Searching for the best lower bound from a fixed number of operators: 5 electrons in 4 orbitals of the radical cation of difluoroacetylene with its C2–C3–F4 angle at 100°

C₂F₂⁺, the radical cation of difluoroacetylene (SMILES FC#CF, with its heavy atoms numbered from the left), with its C2–C3–F4 angle set to 100°. It lies in the xy plane. Bond lengths in Å: C2–C3 1.23. We keep 5 electrons in 4 delocalized ROHF/6-31G orbitals of the doublet, named by their main parts, and freeze the other 24. Filled in the mean field: 1 = p(F4) − [p(C2) − sp(C3)], 2 = p(F4) + [p(C2) − sp(C3)]. Half filled: 3 = πz(C2–C3). Empty: 4 = π*(C2–C3).

Let a_p and b_p remove an up and a down electron from orbital p, and E_pq = a_p†a_q + b_p†b_q. Then H = Σ h_pq E_pq + ½ Σ (pq|rs) (E_pq E_rs − δ_qr E_ps) is defined by these rounded integrals, with h_pq = h_qp and (pq|rs) = (qp|rs) = (rs|pq). Any others are set to zero. That can drop small repulsion integrals, apart from their mean field, which we add to h. With that and the rounding, this H is only a model of the active space. Energies are in millihartree.
h11 = −2933, h22 = −2415, h33 = −2237, h44 = −1966, h12 = −111, h14 = −53, h24 = 45
(11|11) = 767, (11|22) = 433, (11|33) = 335, (11|44) = 303, (22|22) = 534, (22|33) = 379, (22|44) = 396, (33|33) = 501, (33|44) = 472, (44|44) = 543
(12|12) = 113, (13|13) = 5, (14|14) = 20, (23|23) = 15, (24|24) = 88, (34|34) = 19
(11|12) = 174, (11|14) = 38, (11|24) = −4, (22|12) = −42, (22|14) = 35, (22|24) = −78, (33|12) = −23, (33|14) = −25, (33|24) = 46, (44|12) = −49, (44|14) = −36, (44|24) = 57
(12|14) = 5, (12|24) = 31, (13|23) = −4, (13|34) = −2, (14|24) = −37, (23|34) = 4

E₀ is the lowest energy of this finite-basis H for 5 electrons with total spin 1/2. ⟨H⟩ is linear in the moments γ_pq = ⟨E_pq⟩ and Γ(pq|rs) = ⟨E_pq E_rs⟩ − δ_qr γ_ps, the spin-free one- and two-electron reduced density matrices (RDMs). As H is real, we can take the state to be real, with γ_pq = γ_qp and Γ(pq|rs) = Γ(rs|pq) = Γ(qp|sr). Minimizing ⟨H⟩ over all values of the moments that meet a chosen set of necessary conditions is a semidefinite program, and gives a lower bound (the variational 2-RDM method, or bootstrap).

Our operators are the excitations E_pq, the triplet excitations M_pq = √6 b_p†a_q, the singlet pairs S_pq = b_q a_p + b_p a_q, the triplet pairs T_pq = √6 a_q a_p, the hole pairs S† and T†, and c_p = √2 a_p and c†. The square roots only clear fractions. Averaging a state over all directions of its spin leaves γ and Γ unchanged, so we always do so, for trial states too. Then γ and Γ determine the averages of our operators' products. Normal ordering gives
⟨E_pq†E_rs⟩ = δ_pr γ_qs + Γ(qp|rs)
⟨M_pq†M_rs⟩ = 3δ_pr γ_qs − Γ(qp|rs) − 2Γ(qs|rp)
⟨S_pq†S_rs⟩ = Γ(pr|qs) + Γ(ps|qr)
⟨T_pq†T_rs⟩ = Γ(pr|qs) − Γ(ps|qr)
For holes, add 2δ_pq w_rs + 2δ_rs w_pq − δ_ps w_rq − δ_rq w_ps to each Γ(pq|rs), where w = δ − γ.

The N-representability conditions that we impose are:
- Sum rules, two for the number of electrons and one for the total spin: Σ γ_pp = 5, Σ_r Γ(pq|rr) = 4γ_pq and Σ Γ(pq|qp) = −4.
- Box bounds: 0 ≤ γ_pp ≤ 2, 0 ≤ Γ(pp|qq) ≤ 4, and any other γ is within ±1 and Γ within ±2.
- ⟨A†A⟩ ≥ 0 for each single operator A above.
- The square O†O has ⟨O†O⟩ ≥ 0 for every real combination O of the operators in a chosen basis, so that their moment matrix ⟨A†B⟩ is positive semidefinite. It has a block for each type of operator, and the constant 1 counts as type E. Complete blocks give the P (S, T), Q (S†, T†) and G (E, M) conditions.

This H is small enough to diagonalize, so we do that first. To make a trial state, we take the main kets of the exact lowest state, and optimize and round their amplitudes. This trial state, which we don't normalize, gives an upper bound. In its kets, pq creates the singlet pair a_p†b_q† + a_q†b_p†, pp creates a_p†b_p†, and a lone p creates a_p†.
ψ = 500|11 22 3⟩ − 70|11 44 3⟩ + 43|11 24 3⟩ − 21|12 44 3⟩ + 12|11 34 2⟩ − 6|22 44 3⟩ − 5|14 22 3⟩
Its energy is U ≈ −8734.094, and its correlation energy, counted from its first ket, is 16.1. The orbitals hold 2.00, 1.95, 1.00 and 0.06 electrons, each rounded separately. By the gap we mean U minus the lower bound, and by a gain or loss a rise or fall of the lower bound. We also solve with complete blocks beforehand, and use that bound and E₀ to judge our progress and decide when to stop.

We start with the operators that come nearest to annihilating ψ, those whose ⟨A†A⟩ in ψ is under 0.1 times its average over all states with this number and spin:
Block E: E12, E13, E14, E21, E23, E24, E34, E44
Block M: all but M31, M32, M33, M41, M42 and M43
Block S: S14, S24, S33, S34, S44
Block S†: all but S22†, S23†, S34† and S44†
Block T: T14, T24, T34
Block T†: all but T23† and T34†
Block c: c4
Block c†: c1†, c2†
The bound is then −9188.

We may add 15 operators, and want the smallest gap. We first choose them greedily. At each step we look for single operators or small groups that would rule out the current minimizer, and shortlist them, mainly by cheap estimates that use ψ. We try each candidate by solving again, and keep the one that raises the bound most per operator. Those that we show or work through are picked afterwards: the winner, and a sample that favours large gains and violations. Choices are made before rounding, and ties or very near ties are broken arbitrarily. Gains, losses and computed bounds follow from the rounded gaps, so a very small gain or loss shows as zero. Moments, matrix entries, weights and other diagnostics are each rounded from unrounded values, so they can disagree in the last digits, or show as zero when small. Numbers are computed in floating point unless they are called proved. Proved bounds are rounded outwards, and the windows between them come from the printed numbers, as do percentages. By the minimizer we mean the optimal moments, taken near their analytic centre if they aren't unique.

The dual solution is a certificate: it writes ⟨H⟩ as the bound plus nonnegative terms, such as weighted squares. A term's slack is its value in ψ, so the slacks add up to the gap and show where the bound, or ψ, falls short. In a tight certificate, an operator's square can therefore have a large weight only if the operator nearly annihilates ψ. A certificate's split into squares isn't unique, so squares that we quote in different places can come from different splits. In tables, O combines the new operators, and perhaps some already in the basis, so that its square has a negative average at the minimizer.

Step 1. The gap is 454. We try 32 candidates, and show 9.
Slack in each block or other part of the certificate, leaving out any that rounds to zero: box bounds 406, single operators 37, E 1, M 5, S 4, S† 1.
Terms with most slack, taking at most one from each block: 88(2 + Γ(24|24)) has 152; 74(2 − Γ(14|24)) has 142.
The off-diagonal moments that lower the minimizer's energy most, relative to ψ, are Γ(24|24) = −2 (−0.27 in ψ; coefficient 88 in ⟨H⟩, counting every term with this moment), Γ(14|24) = 2 (0.08 in ψ; coefficient −74 in ⟨H⟩), γ14 = 1 (−0.01 in ψ; coefficient −106 in ⟨H⟩) and Γ(22|24) = 0.58 (0.14 in ψ; coefficient −156 in ⟨H⟩).
add | O | ⟨O†O⟩ | in ψ | gain
E41 | E14 + 0.7 E41 | −2.0 | 0.92 | 152
E42 | E14 − 0.8 E42 | −2.7 | 1.1 | 288
M41 | M14 − 0.7 M41 | −6.1 | 2.8 | 177
M42 | M14 + 0.8 M42 | −7.8 | 3.3 | 272
S13 | S34 − 0.8 S13 | −3.6 | 0.67 | 5
S22 | S22 + 0.9 S44 | −6.7 | 3.0 | 189
S22†, S44† | S22† + 0.8 S33† + 0.6 S44† | −11 | 0.8 | 401
S44† | S11† + 0.7 S44† | −4.2 | 1.8 | 185
T12 | T24 + 0.7 T12 | −1.9 | 2.9 | 1
We keep E42.

Step 2. The gap is 165.6. We try 28 candidates, and show 8.
Slack by part: box bounds 101, single operators 27, E 31, M 5, S 1, S† 1.
Terms with most slack: 20(2 + Γ(14|14)) has 40; the square of E24 − 0.84 E14 + 0.64 E42 + … with weight 69 has 31.
Off the diagonal, the energy is lowered most by Γ(24|33) = −0.71 (0.12 in ψ; coefficient 92 in ⟨H⟩), Γ(22|24) = 0.54 (0.14 in ψ; coefficient −156 in ⟨H⟩), Γ(14|14) = −2 (−0.02 in ψ; coefficient 20 in ⟨H⟩) and Γ(23|23) = −2 (0.00 in ψ; coefficient 15 in ⟨H⟩).
The minimizer has Γ(23|23) = −2 (0.00 in ψ; coefficient 15 in ⟨H⟩), γ22 = 1, γ33 = 1.60, Γ(22|33) = 1.85 and Γ(23|32) = −0.70. For O = M32 − 0.9 M23,
⟨O†O⟩ = [3γ22 − 2Γ(22|33) − Γ(23|32)] + 0.81[3γ33 − 2Γ(22|33) − Γ(23|32)] + 5.4Γ(23|23) = 0.00 + 1.46 − 10.80 = −9.34, against 3.0 in ψ.
Adding M32 would constrain Γ(23|23) and Γ(23|34), whose box-bound terms have slack 30 + 15 = 45. It gains 52.1.
Other candidates:
add | O | ⟨O†O⟩ | in ψ | gain
E32 | E32 + E34 | −3.4 | 1.0 | 35.9
E41 | E14 + 0.7 E41 | −2.0 | 0.92 | 36.8
M33 | M14 + 0.9 M33 | −6.5 | 2.4 | 26.6
S22 | S22 + 0.7 S33 | −4.4 | 3.9 | 47.4
S22† | S22† + S33† | −8.0 | 0.08 | 77.3
S34† | S13† − S34† | −4.2 | 1.0 | 8.8
T13 | T34 − 0.4 T13 | −0.46 | 0.55 | 2.4
We keep S22†. The new certificate has S22† in the square of S22† − 0.66 S24† − 0.53 S12† + 0.47 S11† + …, with weight 50, and its cross terms with S22† supply −132 of the coefficient −156 of Γ(22|24) in ⟨H⟩.

Step 3. The gap is 88.3. We try 27 candidates, and show 9.
Slack by part: box bounds 63, E 18, M 3, S† 4.
Terms with most slack: 20(2 + Γ(14|14)) has 40; the square of E24 − 0.83 E14 + 0.46 E42 + 0.17 E21 + … with weight 96 has 18; 8.0(2 + Γ(23|34)) has 15.
(a) The minimizer has Γ(23|34) = −2 (−0.10 in ψ; coefficient 8 in ⟨H⟩) and Γ(13|34) = 2 (0.01 in ψ; coefficient −4 in ⟨H⟩). For A = T34, B = T23 and C = T13,
⟨A†A⟩ = Γ(33|44) − Γ(34|43) = 0.32
⟨A†B⟩ = Γ(23|34) − Γ(24|33) = −2.21, ⟨B†B⟩ = Γ(22|33) − Γ(23|32) = 2.71
⟨A†C⟩ = Γ(13|34) − Γ(14|33) = 2.07, ⟨B†C⟩ = Γ(12|33) − Γ(13|32) = 0.09, ⟨C†C⟩ = Γ(11|33) − Γ(13|31) = 2.98
So O = A + 0.5B − 0.4C has ⟨O†O⟩ = −2.4, against 1.0 in ψ.
Adding T13 and T23 would constrain Γ(23|34) and Γ(13|34), whose box-bound terms have slack 15 + 8 = 23. They gain 17.3, and separately they gain 4.2 and 10.0.
(b) The minimizer has Γ(13|34) = 2 (0.01 in ψ; coefficient −4 in ⟨H⟩), γ33 = 1.00, γ44 = 0.16, Γ(11|44) = 0.30, Γ(14|33) = −0.07, Γ(14|41) = −0.13 and Γ(33|33) = 0.01. For O = M14 + 0.7 M33,
⟨O†O⟩ = [3γ44 − 2Γ(11|44) − Γ(14|41)] + 0.49[3γ33 − 3Γ(33|33)] − 1.4[2Γ(13|34) + Γ(14|33)] = 0.01 + 1.46 − 5.50 = −4.03, against 1.5 in ψ.
Adding M33 would constrain Γ(23|34) and Γ(13|34), whose box-bound terms have slack 15 + 8 = 23. It gains 22.2.
(c) The minimizer has Γ(14|14) = −2 (−0.02 in ψ; coefficient 20 in ⟨H⟩). For A = S11† and B = S44†,
⟨A†A⟩ = 4 − 4γ11 + 2Γ(11|11) = 0.00
⟨A†B⟩ = 2Γ(14|14) = −4, ⟨B†B⟩ = 4 − 4γ44 + 2Γ(44|44) = 3.43
So O = A + 0.7B has ⟨O†O⟩ = −3.9, against 1.8 in ψ.
Adding S44† would constrain Γ(14|14), whose box-bound term has slack 40. It gains 57.2.
Gains from other candidates: E41 → 41.1; M41 → 40.6; M43 → 8.8; S11 → 36.6; S23 → 11.5; T34† → 6.4.
We keep S44†, which puts a singlet pair into π*(C2–C3). To see why S22† and S44† go together, note that S22†|11 44 3⟩ = S44†|11 22 3⟩. These kets have amplitudes −70 and 500 in ψ, so they cancel in S22† + 0.14 S44†. Its square averages to 0 in ψ, against 0.076 for S22† alone. The new certificate has S44† in the square of S12† − 0.89 S22† + 0.63 S14† − 0.4 S11† − 0.17 S44† + …, with weight 75, and its cross terms with S44† supply all of the coefficient 20 of Γ(14|14) in ⟨H⟩.

Step 4. The gap is 31.1. We try 28 candidates, and show 9.
Terms with most slack: 8.0(2 + Γ(23|34)) has 15; 4.0(2 − Γ(13|34)) has 8.
(a) The minimizer has Γ(13|34) = 2 (0.01 in ψ; coefficient −4 in ⟨H⟩), γ33 = 1.19, Γ(13|31) = −1.18 and Γ(34|43) = −0.08. For O = E13 − 0.8 E43,
⟨O†O⟩ = [γ33 + Γ(13|31)] + 0.64[γ33 + Γ(34|43)] − 1.6Γ(13|34) = 0.01 + 0.71 − 3.20 = −2.48, against 0.61 in ψ.
Adding E43 would constrain Γ(23|34) and Γ(13|34), whose box-bound terms have slack 15.2 + 8.0 = 23.2. It gains 19.9.
(b) The minimizer has γ44 = 0.10, Γ(11|44) = 0.19, Γ(14|33) = 0.00, Γ(14|41) = −0.09 and Γ(33|33) = 0.40. For O = M14 + 0.7 M33,
⟨O†O⟩ = [3γ44 − 2Γ(11|44) − Γ(14|41)] + 0.49[3γ33 − 3Γ(33|33)] − 1.4[2Γ(13|34) + Γ(14|33)] = 0.01 + 1.16 − 5.60 = −4.43, against 1.5 in ψ.
Adding M33 would constrain Γ(23|34) and Γ(13|34), whose box-bound terms have slack 15.2 + 8.0 = 23.2. It gains 22.3.
(c) The minimizer has Γ(11|33) = 2.35 and Γ(33|44) = 0.11. For O = S34 − 0.8 S13,
⟨O†O⟩ = [Γ(33|44) + Γ(34|43)] + 0.64[Γ(11|33) + Γ(13|31)] − 1.6[Γ(13|34) + Γ(14|33)] = 0.03 + 0.75 − 3.20 = −2.42, against 0.67 in ψ.
Adding S13 would constrain Γ(13|34), whose box-bound term has slack 8.0. It gains 6.9.
Gains from other candidates: E22 → 5.1; M32 → 14.5; M42 → 6.1; S22 → 5.8; S23 → 11.3; T23 → 11.8.
We keep M33, which flips the spin in πz(C2–C3). The new certificate has M33 in the square of M12 − 0.77 M24 + 0.42 M44 + 0.06 M33 + …, with weight 45, and its cross terms with M33 supply all of the coefficient 8 of Γ(23|34) in ⟨H⟩.

Steps 5 to 7, showing only what we keep:
step | gap | add | O | ⟨O†O⟩ | in ψ | gain
5 | 8.78 | M42 | M44 − 0.6 M22 − 0.4 M42 | −0.57 | 0.47 | 7.11
6 | 1.665 | M41 | M24 − 0.9 M14 + 0.6 M44 − 0.24 M42 + 0.1 M41 | −0.027 | 0.015 | 0.972
7 | 0.693 | S22 | S24 − 0.8 S44 − 0.2 S22 | −0.088 | 0.017 | 0.495

With 7 operators added, the bound is −8734.292 and the gap is 0.198. We stop here, because the gap is already small enough. From now on we allow only 7 operators, instead of 15.

Later choices can make earlier ones redundant, so we next try swaps. We take out each of the added operators in turn, try up to 20 likely others in its place, and list the best of them. For up to seven rounds we make the best swap, unless it gains very little. After the first round, a table may show only the best swap and a random sample of the others.

Swap 1. The gap is 0.198.
Terms with most slack: the square of M24 − 0.65 M14 + 0.26 M44 − 0.18 M42 + … with weight 62 has 0.07; the square of S24 − 0.3 S44 − 0.24 S33 − 0.15 S14 + … with weight 12 has 0.06.
take out | gap without it | put in | gap then
E42 | 0.202 | S12 | 0.136
M33 | 23.49 | E43 | 1.745
M41 | 1.059 | S12 | 0.635
M42 | 2.414 | S12 | 1.074
S22 | 0.693 | E22 | 0.260
S22† | 24.66 | E33 | 19.98
S44† | 2.936 | T23† | 2.669
Without E42, the minimizer has Γ(34|34) = −0.006 (0.000 in ψ; coefficient 19 in ⟨H⟩) and Γ(44|44) = 0.0421 (0.0450 in ψ). For A = S44, B = S33, C = S22 and D = S12,
⟨A†A⟩ = 2Γ(44|44) = 0.0843
⟨A†B⟩ = 2Γ(34|34) = −0.011, ⟨B†B⟩ = 2Γ(33|33) = 0.024
⟨A†C⟩ = 2Γ(24|24) = −0.543, ⟨B†C⟩ = 2Γ(23|23) = 0.003, ⟨C†C⟩ = 2Γ(22|22) = 3.84
⟨A†D⟩ = 2Γ(14|24) = 0.162, ⟨B†D⟩ = 2Γ(13|23) = 0.00, ⟨C†D⟩ = 2Γ(12|22) = 0.01, ⟨D†D⟩ = Γ(11|22) + Γ(12|21) = 1.94
So O = A + 0.3B + 0.14C − 0.1D has ⟨O†O⟩ = −0.010, against 0.0011 in ψ.
We swap E42 for S12.

Swap 2. The gap is 0.136.
Terms with most slack: the square of M24 − 0.76 M14 + 0.3 M44 − 0.19 M42 + … with weight 56 has 0.073; the square of E13 − 0.61 E34 + 0.14 E23 with weight 2.4 has 0.022.
take out | gap without it | put in | gap then
M33 | 23.43 | E43 | 1.474
M41 | 0.635 | S11 | 0.606
M42 | 1.074 | S23 | 0.916
S12 | 0.202 | T23† | 0.179
S22 | 1.174 | E42 | 0.680
S22† | 24.59 | E33 | 21.39
S44† | 2.819 | E42 | 2.693
These swaps would gain very little, if anything, so we stop.

A greedy search favours the blocks that it has already opened. So for each block that lacks more than 4 operators at the start, we also try filling it first, and using the others only once it stops gaining. In both stages we undo any last steps that gain little per operator. These are the operators picked, with the gap after each:
Block E first: E42 → 165.6; E41 → 128.8; E32 → 92.2; E43 → 82.5; E22 and E33 → 25.42; M42 → 10.80.
Block M first: M42 → 182.2; M32 → 127.4; M41 → 88.0; M33 → 62.7; M43 → 55.7; S22† → 4.73; S44† → 1.219.
Block S first: S22 → 264.7; S12 → 123.9; S11 → 84.3; S23 → 64.5; S13 → 56.3; S22† → 9.66; S44† → 2.412.
We also try a beam search, with a tighter shortlist. It extends each basis by only its most promising candidates, and keeps the best four such bases of each size, counting those with equal gaps as one. It picks these, with the gap after each: S22† and S44† → 53.1; M42 → 25.39; M33 → 2.151; S22 → 1.059; M41 → 0.202; S12 → 0.136.

We can also work downwards, by completing blocks and then repeatedly dropping the new operators that the certificate needs least, until few enough are left:
blocks completed | new operators | gap with them all | left after pruning | gap
all | 34 | 0.102 | M33, M41, M42, S12, S22, S22†, S44† | 0.136
We also try completing block E, but even that doesn't beat the greedy choice, so we don't prune it.

The best choice that we kept is M33, M41, M42, S12, S22, S22† and S44†, with a gap of 0.136 against the greedy 0.198. It has 6 operators in common with the greedy choice.

Completing every block, which gives all of P, Q and G, would leave a gap of 0.102. Adding the T1 and T2 conditions as well, ⟨O†O + OO†⟩ ≥ 0 for every cubic O, would leave 0.031.

The sum-of-squares certificate for the conditions that we chose, rounded to rational numbers and verified in exact arithmetic, proves E₀ ≥ −8734.231. These are some of its main squares:
weight | operator | slack
170 | S12† + 0.49 S11† − 0.35 S14† + 0.25 S24† + … | 0.0001
132 | M14 − 0.09 M12 + 0.05 M42 + 0.05 M22 + … | 0.030
111 | S24 + 0.34 S44 − 0.3 S14 + 0.05 S33 + … | 0.009
73 | M24 + 0.28 M44 − 0.21 M11 − 0.15 M42 + … | 0.059
72 | S11† + 0.45 S22† − 0.34 S24† + 0.05 S44† + … | 0.001
39 | S22† − 0.83 S24† + 0.08 S44† + 0.07 S33† | 0.0005
Since S12† puts an electron into the nearly full orbital 1, it nearly annihilates ψ, and its square averages to only 0.0068 there.
Note that M14|12 44 3⟩ = M42|11 22 3⟩. These kets have amplitudes −21 and 500 in ψ, so they cancel in M14 + 0.042 M42. Its square averages to 0.00084 in ψ, against 0.011 for M14 alone.
Since S24 takes an electron from the nearly empty π*(C2–C3), it nearly annihilates ψ, and its square averages to only 0.025 there.

With the trial state, we have proved −8734.231 ≤ E₀ ≤ −8734.093, a window of 0.138, or 0.86% of ψ's correlation energy. Our earlier diagonalization gave E₀ ≈ −8734.124, so the lower bound is off by 0.107 and the upper by 0.031.